Three lower bounds compared for a sextic potential in four dimensions

(a) A particle in four dimensions has H = −∇² + V with V = r⁶/2 + r⁴/2 + r² (ħ²/2m = 1). E₀ is its lowest energy. Bound E₀ by a solvable potential, by a factorization and by Temple's inequality.
(b) As in (a), with V = r⁶/2 + r⁴ + r².

Bounds are rounded outwards (lower ones down, upper ones up), and energy variances are rounded up. Gaps, percentages and ratios of misses come from the rounded numbers as printed.

(a) The ground state has no node, so work among radial states. Here ∇²ψ = ψ″ + 3ψ′/r, with weight r³.

The harmonic potential V₀ = 441r²/121 has levels eₙ = (21/11)(4n + 4). Since
  V − V₀ + 5/3 = r⁶/2 + r⁴/2 − 320r²/121 + 5/3 = (1/2)r²(r² − 7/6)² + (5/3)(r² − 1)² + 71r²/8712 ≥ 0
min–max gives E₀ ≥ 84/11 − 5/3 = 197/33.

For real W(r), integrating ‖ψ′ + Wψ‖² by parts gives H = A†A + U, with A = d/dr + W and U = V + div W − W², where div W = W′ + 3W/r (it is enough to treat ψ that vanish near r = 0). As A†A ≥ 0, E₀ ≥ inf U, and a number lies under U if the difference can be written with no negative term. With W = br³ + ar, U = (1/2 − b²)r⁶ + (1/2 − 2ab)r⁴ + (−a² + 6b + 1)r² + 4a, and inf U is largest near a = 1.69 and b = 0.410. For W = 2r³/5 + 17r/10,
  div W = 12r²/5 + 34/5 and W² = 4r⁶/25 + 34r⁴/25 + 289r²/100
  U = 17r⁶/50 − 43r⁴/50 + 51r²/100 + 34/5
  U − 27/4 = 17r⁶/50 − 43r⁴/50 + 51r²/100 + 1/20 = (17/50)r²(r² − 4/3)² + (7/150)(r² − 85/84)² + 67/30240 ≥ 0
so E₀ ≥ 27/4 = 6.75.

Let E₁ be the next level in this sector. The harmonic potential V₀ = 25r²/4 has levels eₙ = (5/2)(4n + 4). Since
  V − V₀ + 41/8 = r⁶/2 + r⁴/2 − 21r²/4 + 41/8 = (1/2)r²(r² − 3/2)² + 2(r² − 51/32)² + 23/512 ≥ 0
min–max gives E₁ ≥ 20 − 41/8 = 119/8. If E₁ ≥ ρ, then (H − E₀)(H − ρ) ≥ 0, so a state of mean energy η < ρ and variance σ² gives Temple's bounds η − σ²/(ρ − η) ≤ E₀ ≤ η.

For ψ = φ = e^(−5r²/4), (H − 10)ψ = (r⁶/2 + r⁴/2 − 21r²/4)φ. Averaging over the normalized φ², ⟨rⁿ⁺²⟩/⟨rⁿ⟩ = (n + 4)/5, so ⟨r²⟩ = 4/5, ⟨r⁴⟩ = 24/25, ⟨r⁶⟩ = 192/125, ⟨r⁸⟩ = 384/125, ⟨r¹⁰⟩ = 4608/625 and ⟨r¹²⟩ = 64512/3125. Then
  (ψ, (H − 10)ψ) = ⟨r⁶/2 + r⁴/2 − 21r²/4⟩ = 96/125 + 12/25 − 21/5 = −369/125
  ‖(H − 10)ψ‖² = ⟨r¹²/4 + r¹⁰/2 − 5r⁸ − 21r⁶/4 + 441r⁴/16⟩ = 16128/3125 + 2304/625 − 384/25 − 1008/125 + 1323/50 = 74271/6250
so η = 10 − 369/125 = 881/125 and σ² = 74271/6250 − (369/125)² < 3.17. Thus E₀ ≥ 881/125 − 3.17/(119/8 − 881/125) > 6.642.

So 6.750 ≤ E₀ ≤ 7.048, a gap of 4.3% of the zero-point energy. Numerically (uncertified) E₀ ≈ 6.8959. On the same scale the lower bounds 5.969, 6.750 and 6.642 miss it by 13%, 2.1% and 3.7%, and the upper by 2.2%. Here the factorization comes 0.2539/0.1459 ≈ 1.7 times closer than Temple's inequality.

(b) The harmonic potential V₀ = 4r² has levels eₙ = 2(4n + 4). Since
  V − V₀ + 25/16 = r⁶/2 + r⁴ − 3r² + 25/16 = (r² − 1)²(r²/2 + 1) + (r² − 3/4)² ≥ 0
min–max gives E₀ ≥ 8 − 25/16 = 103/16.

With W = br³ + ar, U = (1/2 − b²)r⁶ + (1 − 2ab)r⁴ + (−a² + 6b + 1)r² + 4a, and inf U is largest near a = 1.83 and b = 0.466. For W = 47r³/100 + 183r/100,
  div W = 141r²/50 + 183/25 and W² = 2209r⁶/10000 + 8601r⁴/5000 + 33489r²/10000
  U = 2791r⁶/10000 − 3601r⁴/5000 + 4711r²/10000 + 183/25
  U − 183/25 = (2791/10000)r²(r² − 3601/2791)² + 453r²/69775 ≥ 0
so E₀ ≥ 183/25 = 7.32.

The harmonic potential V₀ = 9r² has levels eₙ = 3(4n + 4). Since
  V − V₀ + 25/3 = r⁶/2 + r⁴ − 8r² + 25/3 = (1/2)r²(r² − 2)² + 3(r² − 5/3)² ≥ 0
min–max gives E₁ ≥ 24 − 25/3 = 47/3.

For ψ = φ = e^(−5r²/4), (H − 10)ψ = (r⁶/2 + r⁴ − 21r²/4)φ. Averaging over the normalized φ², ⟨rⁿ⁺²⟩/⟨rⁿ⟩ = (n + 4)/5, so ⟨r²⟩ = 4/5, ⟨r⁴⟩ = 24/25, ⟨r⁶⟩ = 192/125, ⟨r⁸⟩ = 384/125, ⟨r¹⁰⟩ = 4608/625 and ⟨r¹²⟩ = 64512/3125. Then
  (ψ, (H − 10)ψ) = ⟨r⁶/2 + r⁴ − 21r²/4⟩ = 96/125 + 24/25 − 21/5 = −309/125
  ‖(H − 10)ψ‖² = ⟨r¹²/4 + r¹⁰ − 17r⁸/4 − 21r⁶/2 + 441r⁴/16⟩ = 16128/3125 + 4608/625 − 1632/125 − 2016/125 + 1323/50 = 61311/6250
so η = 10 − 309/125 = 941/125 and σ² = 61311/6250 − (309/125)² < 3.7. Thus E₀ ≥ 941/125 − 3.7/(47/3 − 941/125) > 7.073.

So 7.320 ≤ E₀ ≤ 7.528, a gap of 2.8% of the zero-point energy. Numerically (uncertified) E₀ ≈ 7.4128. On the same scale the lower bounds 6.437, 7.320 and 7.073 miss it by 13%, 1.3% and 4.6%, and the upper by 1.6%. Here the factorization comes 0.3398/0.0928 ≈ 3.7 times closer than Temple's inequality.